Sum-rule bounds on the Van Vleck susceptibility of nitrite

Nitrite, NO₂⁻, lies in the yz plane, with z pointing from N along the bisector of its two equal bonds. It has N–O = 1.26 Å and ∠ONO = 116°. Ĥ is the Coulomb Hamiltonian of 10 electrons (14 more are frozen) in 10 orbitals: 3b₂² 1b₁² 4b₂² 1a₂² 6a₁² of Hartree–Fock (RHF) in aug-cc-pVDZ, and the 5 virtual combinations spanning their coupled response to a magnetic field along z. Its rounded integrals define a finite-basis problem, not the continuum one. Energies are in Eh, with totals counted from E(RHF) = −204.120 Eh. The Fock levels are 3b₂ −0.430 (78% on O), 1b₁ −0.388 (58% on O), 4b₂ −0.213 (100% on O), 1a₂ −0.189 (100% on O), 6a₁ −0.161 (66% on O), v₁ 0.416 (60% on N), v₂ 0.759, v₃ 1.152, v₄ 1.305 and v₅ 1.429. Percentages are uncertified weights of orbitals on sets of like atoms and, below, of vectors in excitations i → a of the RHF determinant (only the largest are listed).

ψ is the lowest of 4936 ¹A₁ states (in C₂v). An excited state n, at ω above it, has strength s = |⟨n|L_z|ψ⟩|², with the electrons' angular momentum taken about the centre of nuclear charge. Bound ξ_zz = ½Σs/ω in atomic units, from the sums m_k = Σsωᵏ, which are expectation values in ψ, and a sharp floor under ω. Bounds are rounded outwards. Widths are taken from the printed bounds; other table entries, intermediate steps and diagnostics use unrounded values.

L_z takes ψ into 4836 excited ¹A₂ states, as 25% 1a₂ → v₂, 21% 4b₂ → v₄ and 17% 3b₂ → v₁. The lowest (91% 4b₂ → v₁) has ω ≥ Δ = 0.236. Both ψ and Δ come from an untimed diagonalization, and are then verified. The sums are m₀ = 21.6382, m₁ = 20.1684, m₂ = 21.1749 and m₃ = 23.9404. Putting every ω at Δ gives Unsöld's ξ_zz ≤ ½m₀/Δ = 10.819/0.236 ≈ 45.9. The mean is a₁ = m₁/m₀ = 0.93207, so by convexity ξ_zz ≥ 10.819/0.93207 ≈ 11.6. With the variance b₁² = m₂/m₀ − a₁² ≈ 0.10983, the worst case is a 2×2 matrix with elements a₁, b₁ and a* that has one level at Δ. That needs a* = 0.236 + 0.10983/(0.93207 − 0.236) ≈ 0.3938, so ξ_zz ≤ 10.819/(0.93207 − 0.10983/0.3938) ≈ 16.6. From m₃ the true element is a₂ ≈ 0.8369, and 10.819/(0.93207 − 0.10983/0.8369) ≈ 13.50 is a lower bound again. In general the sums through m_2k fix k Lanczos steps, and ξ_zz = ½m₀/(a₁ − b₁²/(a₂ − b₂²/…)). As the derivatives of 1/ω alternate in sign, this is too low when cut off after a_k (Gauss), and too high when closed by the a* that puts a pole at Δ (Radau):
k | a_k | b_k | a* | ξ_zz ≥ | ≤ | width/middle
1 | 0.9321 | 0.3314 | 0.3938 | 11.6 | 16.6 | 35%
2 | 0.8369 | 0.3326 | 0.4857 | 13.50 | 14.40 | 6.5%
3 | 1.627 | 0.9281 | 0.9905 | 13.70 | 14.00 | 2.2%
4 | 1.702 | 1.019 | 1.695 | 13.81 | 13.94 | 0.94%
5 | 2.563 | 1.153 | 1.768 | 13.871 | 13.922 | 0.37%
6 | 3.013 | 1.399 | 1.808 | 13.893 | 13.915 | 0.16%
7 | 3.615 | 1.952 | 2.345 | 13.900 | 13.911 | 0.079%
8 | 4.012 | 2.205 | 3.152 | 13.9041 | 13.9097 | 0.040%
9 | 4.644 | 2.143 | 3.312 | 13.9067 | 13.9093 | 0.019%

The 9 steps take 210 ms. At k = 2, Gauss puts the rounded strengths 9.28 at 0.550 and 12.36 at 1.219, and Radau 1.63 at 0.236, 10.74 at 0.733 and 9.26 at 1.286. The uncertified spectrum's main lines are 1.94 at 0.439 (62% 3b₂ → v₁), 5.75 at 0.627 (90% 1a₂ → v₂) and 4.28 at 1.201 (53% 6a₁ → v₅). Radau's pole at Δ gives 24% of its bound, and the real level 8.0% of ξ_zz. The upper side has 55% of the unrounded slack.

For comparison, coupled Hartree–Fock with all electrons and all of aug-cc-pVDZ gives ξ_zz = 18.0 (uncertified).